Cluster expansion of a lattice gas on the two-leg ladder: how to share the energy among clusters

The infinite two-leg ladder consists of the integer points (x, y) with y = 0 or 1, with metric R² = x² + y². Each site has an occupation n = 0 or 1, and H = Σ V nᵢnⱼ + Σ W nᵢnⱼnₖ − Σ μ nᵢ, counting each pair once, with couplings labelled by symmetry class. W acts on every image of the right triangle (0,0), (1,0), (0,1) (2 per site).

class | R² | example | pairs per site
1 | 1 | (0,0) to (1,0) | 1
1′ | 1 | (0,0) to (0,1) | 1/2
2 | 2 | (0,0) to (1,1) | 1

Bound the ground-state energy per site, E₀, for (V₁, V₁′, V₂, W, μ) = (5, 5, 2, −2, 6), (5, 1, 2, 2, 13) and (4, 4, 2, −1, 4).

With spatial averages θ = ⟨n⟩, P = ⟨nᵢnⱼ⟩ and T = ⟨nᵢnⱼnₖ⟩, the energy per site is E = V₁P₁ + (1/2)V₁′P₁′ + V₂P₂ + 2WT − μθ. If a cluster's energy ε averages to E over its symmetry images, then E₀ ≥ min ε. Equal shares divide each coefficient by the number of such terms in the cluster. Optimized shares, from a linear program, move weight between terms that are congruent under the lattice's symmetries. Consistent marginals also allow differences of congruent products that are not in H, which average to zero too. Every bound is checked exactly on all states. The clusters need not be nested, and a site's letter also stands for its value.

sites | cluster | terms in θ, P₁, P₁′, P₂, T | states up to symmetry
4 | a (0,0), b (1,0), c (0,1), d (1,1) | 4, 2, 2, 2, 4 | 7
6 | a (0,0), b (1,0), c (2,0), d (0,1), e (1,1), f (2,1) | 6, 4, 3, 4, 8 | 24
8 | a (−1,0), b (0,0), c (1,0), d (2,0), e (−1,1), f (0,1), g (1,1), k (2,1) | 8, 6, 4, 6, 12 | 76
10 | a (−1,0), b (0,0), c (1,0), d (2,0), e (3,0), f (−1,1), g (0,1), k (1,1), l (2,1), m (3,1) | 10, 8, 5, 8, 16 | 288
12 | a (−2,0), b (−1,0), c (0,0), d (1,0), e (2,0), f (3,0), g (−2,1), k (−1,1), l (0,1), m (1,1), o (2,1), p (3,1) | 12, 10, 6, 10, 20 | 1072

The 4-site cluster can be checked by hand. The table below lists its states up to symmetry, with their sums of the terms in θ, P₁, P₁′, P₂, T, and their energies.
For (5, 5, 2, −2, 6), equal shares for (θ, P₁, P₁′, P₂, T) are (−3/2, 5/2, 5/4, 1, −1), which gives ε₁ ≥ −2.
For (5, 1, 2, 2, 13), equal shares are (−13/4, 5/2, 1/4, 1, 1), which gives ε₂ ≥ −25/4.
For (4, 4, 2, −1, 4), equal shares are (−1, 2, 1, 1, −1/2), which gives ε₃ ≥ −1.

abcd | sums of its terms | 4ε₁ | 4ε₂ | 2ε₃
0000 | 0, 0, 0, 0, 0 | 0 | 0 | 0
0001 | 1, 0, 0, 0, 0 | −6 | −13 | −2
0011 | 2, 1, 0, 0, 0 | −2 | −16 | 0
0101 | 2, 0, 1, 0, 0 | −7 | −25 | −2
0110 | 2, 0, 0, 1, 0 | −8 | −22 | −2
0111 | 3, 1, 1, 1, 1 | −3 | −20 | 1
1111 | 4, 2, 2, 2, 4 | −2 | −6 | 4

For (5, 5, 2, −2, 6), take particles only where x + y ≡ 0 mod 2 (4-site cell). Its moments (θ, P₁, P₁′, P₂, T) are (1/2, 0, 0, 1/2, 0), so E₀ ≤ −2. The table gives a lowest state of each cluster under equal shares, and its lower bounds. Gaps, in brackets, are relative to the ordering energy (a uniformly random configuration’s energy minus this one’s), −9/8 + 2 = 7/8. Consistent marginals gain nothing over optimized shares on these clusters. An entry “same” repeats the bound to its left.

sites | lowest state | equal | optimized
4 | 0110 | −2 | same
6 | 101101 | −7/3 (38%) | −2
8 | 01011001 | −49/24 (4.8%) | −2
10 | 1010110101 | −21/10 (11%) | −2
12 | 010101101010 | −2 | same

So E₀ = −2. On 6 sites equal shares pick 101101, which, averaged over the cluster's symmetries, gives ⟨be⟩ = 0 but ⟨ad⟩ = 1, although these are congruent.

For (5, 1, 2, 2, 13), take particles only where x ≡ 0 mod 2 (4-site cell). Its moments are (1/2, 0, 1/2, 0, 0), so E₀ ≤ −25/4. Gaps, in brackets, are relative to the ordering energy, −33/8 + 25/4 = 17/8. Consistent marginals gain nothing over optimized shares on these clusters.

sites | lowest state | equal | optimized
4 | 0101 | −25/4 | same
6 | 101101 | −25/3 (98%) | −25/4
8 | 01011101 | −51/8 (5.9%) | −25/4
10 | 1010110101 | −15/2 (59%) | −25/4
12 | 010101110101 | −193/30 (8.6%) | −25/4

So E₀ = −25/4.

For (4, 4, 2, −1, 4), take the structure found for (5, 5, 2, −2, 6). Its moments are (1/2, 0, 0, 1/2, 0), so E₀ ≤ −1. Gaps, in brackets, are relative to the ordering energy, −1/4 + 1 = 3/4. Consistent marginals gain nothing over optimized shares on these clusters.

sites | lowest state | equal | optimized
4 | 0001 | −1 | same
6 | 000101 | −4/3 (44%) | −1
8 | 00011010 | −7/6 (22%) | −1
10 | 0000010101 | −6/5 (27%) | −1
12 | 000001101010 | −17/15 (18%) | −1

So E₀ = −1. On 6 sites equal shares pick 000101, which gives ⟨b⟩ = 0 but ⟨a⟩ = 1/2.

The linear programs for the two largest clusters took 0.1 s on 10 sites and 0.7 s on 12 sites.